Sharing out the kinetic energy in Be₂H₆¹³⁺ as a piece of the square lattice

Nuclei 1–8, of charges 1, 1, 4, 1, 1, 1, 4, 1, are fixed in the xy plane at (0,1), (1,0), (1,1), (2,1), (2,2), (3,0), (3,1) and (4,1), in units of 0.5. An electron in ℝ³, at distances r₁, …, r₈ from them, has H = −½Δ − 1/r₁ − 1/r₂ − 4/r₃ − 1/r₄ − 1/r₅ − 1/r₆ − 4/r₇ − 1/r₈ in atomic units. How well do fragments of fewer than 8 nuclei bound its ground energy E from below?

Bounds are rounded outwards (lower ones down, upper ones up). Gaps, and the percentages of them closed, come from the printed bounds.

The point group C₂v makes the sites within {1,8}, {2,6} and {3,7} equivalent. The distances are
site | to 1 | to 2 | to 3 | to 4 | to 5 | to 6 | to 7 | to 8
1 | 0 | 0.707 | 0.5 | 1 | 1.12 | 1.58 | 1.5 | 2
2 | 0.707 | 0 | 0.5 | 0.707 | 1.12 | 1 | 1.12 | 1.58
3 | 0.5 | 0.5 | 0 | 0.5 | 0.707 | 1.12 | 1 | 1.5
4 | 1 | 0.707 | 0.5 | 0 | 0.5 | 0.707 | 0.5 | 1
5 | 1.12 | 1.12 | 0.707 | 0.5 | 0 | 1.12 | 0.707 | 1.12

If H is an average of Hamiltonians with charges on fewer sites, E is at least the average of their ground energies, since H's ground state is a trial state for each of these fragments. If each fragment's weight is shared among its images under C₂v, it's enough to match the total charges 2 on {1,8}, 2 on {2,6}, 8 on {3,7}, 1 on {4} and 1 on {5}. Single atoms do best with charge 14 each and the weights 1/7, 1/7, 4/7, 1/14 and 1/14, which gives E ≥ −98. For more sites, a search with linear programs picks weights, and charges in steps of 1. Beyond pairs it skips some sets of sites, favouring the most spread out. Pairs are certified in spheroidal coordinates, larger fragments by Birman–Schwinger.

With nearest-neighbour pairs:
−½Δ − 5/r₁ − 9/r₃ (sites 0.5 apart) ≥ −50.71, weight 2/5
−½Δ − 5/r₂ − 9/r₃ (sites 0.5 apart) ≥ −50.71, weight 2/5
−½Δ − 9/r₃ − 5/r₄ (sites 0.5 apart) ≥ −50.71, weight 4/45
−½Δ − 5/r₄ − 9/r₅ (sites 0.5 apart) ≥ −50.71, weight 1/9
The charges add up: (2/5)(5) = 2 on {1,8}; (2/5)(5) = 2 on {2,6}; (2/5)(9) + (2/5)(9) + (4/45)(9) = 8 on {3,7}; (4/45)(5) + (1/9)(5) = 1 on {4}; (1/9)(9) = 1 on {5}. So E ≥ −(2/5)(50.71) − (2/5)(50.71) − (4/45)(50.71) − (1/9)(50.71) ≥ −50.71.

With all pairs:
−½Δ − 7/r₁ − 7/r₄ (sites 1 apart) ≥ −31.78, weight 1/7
−½Δ − 7/r₁ − 7/r₇ (sites 1.5 apart) ≥ −29.19, weight 1/7
−½Δ − 7/r₂ − 7/r₅ (sites 1.12 apart) ≥ −30.91, weight 1/7
−½Δ − 7/r₂ − 7/r₇ (sites 1.12 apart) ≥ −30.91, weight 1/7
−½Δ − 7/r₃ − 7/r₇ (sites 1 apart) ≥ −31.78, weight 3/7
The charges add up: (1/7)(7) + (1/7)(7) = 2 on {1,8}; (1/7)(7) + (1/7)(7) = 2 on {2,6}; (1/7)(7) + (1/7)(7) + (3/7)(14) = 8 on {3,7}; (1/7)(7) = 1 on {4}; (1/7)(7) = 1 on {5}. So E ≥ −(1/7)(31.78) − (1/7)(29.19) − (1/7)(30.91) − (1/7)(30.91) − (3/7)(31.78) ≥ −31.17.

With triples:
−½Δ − 5/r₁ − 5/r₄ − 5/r₈ (sites 1, 2, 1 apart) ≥ −22.70, weight 1/5
−½Δ − 3/r₂ − 4/r₃ − 5/r₇ (sites 0.5, 1.12, 1 apart) ≥ −20.11, weight 32/127
−½Δ − 4/r₂ − 5/r₃ − 6/r₇ ≥ −27.77, weight 38/127
−½Δ − 5/r₂ − 5/r₅ − 5/r₆ (sites 1.12, 1, 1.12 apart) ≥ −23.00, weight 3/635
−½Δ − 5/r₃ − 4/r₅ − 5/r₇ (sites 0.707, 1, 0.707 apart) ≥ −25.12, weight 31/127
The charges add up: (1/5)(10) = 2 on {1,8}; (32/127)(3) + (38/127)(4) + (3/635)(10) = 2 on {2,6}; (32/127)(9) + (38/127)(11) + (31/127)(10) = 8 on {3,7}; (1/5)(5) = 1 on {4}; (3/635)(5) + (31/127)(4) = 1 on {5}. So E ≥ −(1/5)(22.70) − (32/127)(20.11) − (38/127)(27.77) − (3/635)(23.00) − (31/127)(25.12) ≥ −24.16.

With quadruples:
−½Δ − 5/r₁ − 1/r₂ − 5/r₄ − 5/r₈ (sites 0.707, 1, 2, 0.707, 1.58, 1 apart) ≥ −24.21, weight 3/40
−½Δ − 5/r₁ − 5/r₄ − 5/r₈ (sites 1, 2, 1 apart) ≥ −22.70, weight 1/8
−½Δ − 3/r₂ − 4/r₃ − 5/r₇ (sites 0.5, 1.12, 1 apart) ≥ −20.11, weight 11/40
−½Δ − 4/r₂ − 5/r₃ − 6/r₇ ≥ −27.77, weight 11/40
−½Δ − 5/r₃ − 4/r₅ − 5/r₇ (sites 0.707, 1, 0.707 apart) ≥ −25.12, weight 1/4
The charges add up: (3/40)(10) + (1/8)(10) = 2 on {1,8}; (3/40)(1) + (11/40)(3) + (11/40)(4) = 2 on {2,6}; (11/40)(9) + (11/40)(11) + (1/4)(10) = 8 on {3,7}; (3/40)(5) + (1/8)(5) = 1 on {4}; (1/4)(4) = 1 on {5}. So E ≥ −(3/40)(24.21) − (1/8)(22.70) − (11/40)(20.11) − (11/40)(27.77) − (1/4)(25.12) ≥ −24.11.

All 8 nuclei together, with 11 Sturmian shells each, give −21.93 ≤ E ≤ −21.79 in 2.2 s. Gaps are measured from −21.79.
fragments | site sets tried | lower | gap/(−E) | previous gap closed | added time
atoms | 5 | −98 | 350% | – | –
nearest-neighbour pairs | 4 | −50.71 | 133% | 62% | 0.3 s
all pairs | 16 | −31.17 | 43% | 68% | 0.6 s
triples | 15 | −24.16 | 11% | 75% | 14 s
quadruples | 13 | −24.11 | 11% | 2% | 20 s

By weight, the chosen pairs are 1.11 apart, against 0.951 over all 28 pairs. Searching again without one pair and its equivalents takes −31.17 to −38.62 for {3,7}, −31.47 for {1,4}, −31.41 for {2,5}, −31.26 for {1,7} and −31.26 for {2,7}. The pair bound lets each fragment choose its own state, with these uncertified moments:
state | ⟨−½Δ⟩ | ⟨1/r⟩ at 1,8 | ⟨1/r⟩ at 2,6 | ⟨1/r⟩ at 3,7 | ⟨1/r⟩ at 4 | ⟨1/r⟩ at 5
{1,4}, charges 7, 7 | 23.3 | 3.93 | – | – | 3.93 | –
{1,7}, charges 7, 7 | 24.4 | 3.83 | – | 3.83 | – | –
{2,5}, charges 7, 7 | 23.8 | – | 3.91 | – | – | 3.91
{2,7}, charges 7, 7 | 23.8 | – | 3.91 | 3.91 | – | –
{3,7}, charges 7, 7 | 23.3 | – | – | 3.93 | – | –
all 8 | 7.5 | 1.18 | 1.46 | 2.51 | 2.46 | 1.59
On average they pay 23.6 of kinetic energy for 54.8 of attraction, where the real state pays 7.5 for 29.3.